Is there a gap in a chain of 4 species with biased exchange?

Each site of an infinite chain has the states |0⟩, |1⟩, |2⟩, |3⟩, and H = Σhᵢ, where hᵢ acts on 2 consecutive sites as P₁ + 3P₂ + P₃ + P₄ + 3P₅ + 3P₆, with orthogonal projectors on
P₁: 2|01⟩ − 3|10⟩
P₂: |02⟩ − 2|20⟩
P₃: |03⟩ − 2|30⟩
P₄: |12⟩ − 2|21⟩
P₅: |13⟩ − 2|31⟩
P₆: |23⟩ − 3|32⟩
Bound Δ, the infimum of the positive spectrum over all finite defects and domain walls between zero-energy states.

All bounds are rounded outwards (lower ones down, upper ones up). The factor after “at least” comes from the printed bounds, and is rounded down.

The moves conserve the counts N(1), N(2) and N(3). Up to period 3, the repeating patterns on which no term acts are 0, 1, 2 and 3.

Upper bounds. H maps a finite defect in such patterns only to other shapes and positions of it, and any positive level among these is at least Δ (z is the Bloch phase per step, tried at ±1). A search of hundreds of defects for low levels gave these examples:
- …000 2 000… only hops, in steps of 1. On it 5H = 15 − 6z − 6z⁻¹. At z = 1 this is 3/5.
- …000 3 000… only hops, in steps of 1. On it 5H = 5 − 2z − 2z⁻¹. At z = 1 this is 1/5.
- …000 1 000… only hops, in steps of 1. On it 13H = 13 − 6z − 6z⁻¹. At z = 1 this is 1/13.

On 3 sites, h₁+h₂ splits the strings on which it acts into connected classes. Those with the lowest nonzero levels are:
001 010 100 (and 1 more with this spectrum): [[4,−6,0], [−6,13,−6], [0,−6,9]]/13, eigenvalues 0, 7/13, 19/13
003 030 300 (and 3 more with this spectrum): [[1,−2,0], [−2,5,−2], [0,−2,4]]/5, eigenvalues 0, 3/5, 7/5
012 021 102 120 201 210: [[33,−26,−30,0,0,0], [−26,91,0,0,−78,0], [−30,0,84,−78,0,0], [0,0,−78,169,0,−26], [0,−78,0,0,176,−30], [0,0,0,−26,−30,97]]/65, eigenvalues 0, 0.638, 0.920, 1.54, 3.35, …
013 031 103 130 301 310: [[59,−78,−30,0,0,0], [−78,169,0,0,−26,0], [−30,0,58,−26,0,0], [0,0,−26,91,0,−78], [0,−26,0,0,72,−30], [0,0,0,−78,−30,201]]/65, eigenvalues 0, 0.602, 0.909, 1.41, 3.29, …
023 032 203 230 302 320: [[9,−9,−12,0,0,0], [−9,29,0,0,−4,0], [−12,0,26,−4,0,0], [0,0,−4,11,0,−9], [0,−4,0,0,14,−12], [0,0,0,−9,−12,51]]/10, characteristic polynomial x(125x⁵ − 1750x⁴ + 8825x³ − 19665x² + 18810x − 6237), eigenvalues 0, 0.745, 1.15, 2.87, 3.61, …
123 132 213 231 312 321: [[5,−9,−4,0,0,0], [−9,33,0,0,−12,0], [−4,0,14,−12,0,0], [0,0,−12,27,0,−9], [0,−12,0,0,26,−4], [0,0,0,−9,−4,35]]/10, eigenvalues 0, 0.767, 1.78, 2.81, 4.13, …

Lower bounds. Let εₘ be the least nonzero level of m consecutive terms with open ends. Terms more than 1 apart commute, so their products are ≥ 0, and ‖h‖ ≤ 3. Squaring the block and adding its translates, as Knabe did, then gives Δ ≥ (mεₘ − 3)/(m − 1), which no length below makes positive. A semidefinite program also finds a γ for which H² − γH splits into positive m-term pieces and positive distant products, so Δ ≥ γ.
m | largest matrix | εₘ ≥ | in the class of | unknowns in the program | γ | seconds
2 | 6 | 7/13 | 001 | 6 | 0.0769230 | 0.04
3 | 24 | 0.3472 | 0001 | – | not run | 0.02
4 | 60 | 0.2532 | 00001 | – | not run | 0.05
5 | 180 | 0.2005 | 000001 | – | not run | 0.2

A short certificate, checked exactly, is M = {h₁,h₂} + ΣᵢΣ_P aᵢ(P) g(P) Pᵢ ≥ 0, where h = Σg(P) P:
projector | g | a₁, a₂ | g − Σa
P₁ | 1 | 6/13, 6/13 | 1/13
P₂, P₅, P₆ | 3 | 3/2, 37/26 | 1/13
P₃, P₄ | 1 | 1/2, 11/26 | 1/13
The anticommutators have total weight 1 at distance 1, as in H², and farther terms commute and have products ≥ 0. So the translates of M add up to at most H² − (1/13)H, and Δ ≥ 1/13. On each class of connected states on which a term acts, M is
001 010 100 (and 1 more with this spectrum): [[24,−60,36], [−60,150,−90], [36,−90,54]]/169, eigenvalues 0 (×2), 228/169
002 020 200 (and 3 more with this spectrum): [[555,−1578,936], [−1578,4677,−3042], [936,−3042,2340]]/650, eigenvalues 0, 0.470, 11.2
003 030 300 (and 3 more with this spectrum): [[55,−162,104], [−162,493,−338], [104,−338,260]]/650, characteristic polynomial x(32500x² − 40400x + 1407), eigenvalues 0, 0.0359, 1.21
012 021 102 120 201 210: eigenvalues 0, 0.0308, 0.124, 1.47, 6.40, …
013 031 103 130 301 310: eigenvalues 0, 0.0294, 0.123, 1.20, 6.03, …
023 032 203 230 302 320: [[2193,−2601,−3120,624,468,0], [−2601,6529,1404,0,−1976,624], [−3120,1404,6038,−1624,0,468], [624,0,−1624,1649,1404,−5499], [468,−1976,0,1404,2878,−7680], [0,624,468,−5499,−7680,26553]]/1300, eigenvalues 0, 0.0634, 0.0784, 4.30, 7.70, …
123 132 213 231 312 321: [[841,−2601,−728,624,1404,0], [−2601,10377,468,0,−6864,624], [−728,468,2878,−3936,0,1404], [624,0,−3936,6897,468,−5499], [1404,−6864,0,468,6038,−2872], [0,624,1404,−5499,−2872,11321]]/1300, eigenvalues 0, 0.0891, 0.453, 4.21, 10.8, …
223 232 322 (and 1 more with this spectrum): [[555,−2016,1053], [−2016,7686,−4914], [1053,−4914,5265]]/1300, eigenvalues 0, 1.18, 9.21

The certificate meets the last defect's level, so Δ = 1/13 exactly. The level ε₅ exceeds Δ by a factor of at least 2.6.